Energy bounds for the spin-½ XXZ chain with bonds from the substitution A → AB, B → BBAA

An infinite chain has spins Sₙ of length ½ (ħ = 1). A bond of type A adds SˣₙSˣₙ₊₁ + SʸₙSʸₙ₊₁ + 2 SᶻₙSᶻₙ₊₁ to H, and one of type B adds −0.5 (SˣₙSˣₙ₊₁ + SʸₙSʸₙ₊₁) − SᶻₙSᶻₙ₊₁. The letters are those of the infinite word that A → AB, B → BBAA generates. Bound the ground-state energy per site, e.

Bounds are rounded outwards (lower ones down, upper ones up). Gaps come from the printed bounds.

The word begins ABBBAABBAABBAAABABBBAABB. The letter counts transform by [[1, 2], [1, 2]], with leading eigenvalue 3, so A and B have frequencies 1/2 and 1/2. Counting longer words in the substituted ones gives theirs likewise. Share each term equally among the windows of three spins that hold it. H is the sum of the windows' operators, so e is at least the mean of their lowest levels.

bonds | frequency | operator | lowest level
AA | 1/4 | 0.5 (Sˣ₁Sˣ₂ + Sʸ₁Sʸ₂) + Sᶻ₁Sᶻ₂ + 0.5 (Sˣ₂Sˣ₃ + Sʸ₂Sʸ₃) + Sᶻ₂Sᶻ₃ | −(1 + √3)/4 ≈ −0.6830
AB | 1/4 | 0.5 (Sˣ₁Sˣ₂ + Sʸ₁Sʸ₂) + Sᶻ₁Sᶻ₂ − 0.25 (Sˣ₂Sˣ₃ + Sʸ₂Sʸ₃) − 0.5 Sᶻ₂Sᶻ₃ | −(1 + √57)/16 ≈ −0.5344
BA | 1/4 | −0.25 (Sˣ₁Sˣ₂ + Sʸ₁Sʸ₂) − 0.5 Sᶻ₁Sᶻ₂ + 0.5 (Sˣ₂Sˣ₃ + Sʸ₂Sʸ₃) + Sᶻ₂Sᶻ₃ | −(1 + √57)/16 ≈ −0.5344
BB | 1/4 | −0.25 (Sˣ₁Sˣ₂ + Sʸ₁Sʸ₂) − 0.5 Sᶻ₁Sᶻ₂ − 0.25 (Sˣ₂Sˣ₃ + Sʸ₂Sʸ₃) − 0.5 Sᶻ₂Sᶻ₃ | −0.25

So e ≥ −0.5005.

From above, cut the chain into blocks in symmetrized ground states, so that cut bonds average to zero. For example, open blocks have ground energies −1.000 for A, −0.250 for B, −2.186 for AAA, −1.577 for AAB, −2.038 for ABA, −1.317 for ABB, −1.225 for BAB and −0.750 for BBB. Optimized cuts give e ≤ −0.37499 for blocks of up to 2 spins, −0.421 for 4, −0.433 for 6, −0.439 for 8, −0.443 for 10, −0.445 for 12 and −0.4480 for 14. With up to six, the main blocks are AAABA (33% of the spins), BBAAB (17%) and BBAAA (17%). After 6 substitutions A and B become blocks of 486 and 972 spins that tile the chain with the frequencies of A and B. On them, matrix-product states of bond dimension 16 have energies of at most −221.16 and −442.93, so the mean energy over the mean length gives e ≤ −0.4554.

In the optimized lower bounds below, each window may pass to the next any operator on their common spins, which can beat the shares printed above. A gap is the distance to −0.4554, as a fraction of |e| ≈ 0.4554.

spins | words | equal shares | gap | optimized | gap | time
3 | 4 | −0.5005 | 9.9% | −0.5005 | 9.9% | 0.2 s
4 | 8 | −0.494 | 8.5% | −0.471 | 3.4% | 0.6 s
5 | 12 | −0.482 | 5.8% | −0.4587 | 0.72% | 2 s
6 | 16 | −0.478 | 5.0% | −0.4580 | 0.57% | 5 s

Hence −0.4580 ≤ e ≤ −0.4554. The lower bound comes from the optimized windows of six spins in this table, by a separate certificate that is not printed.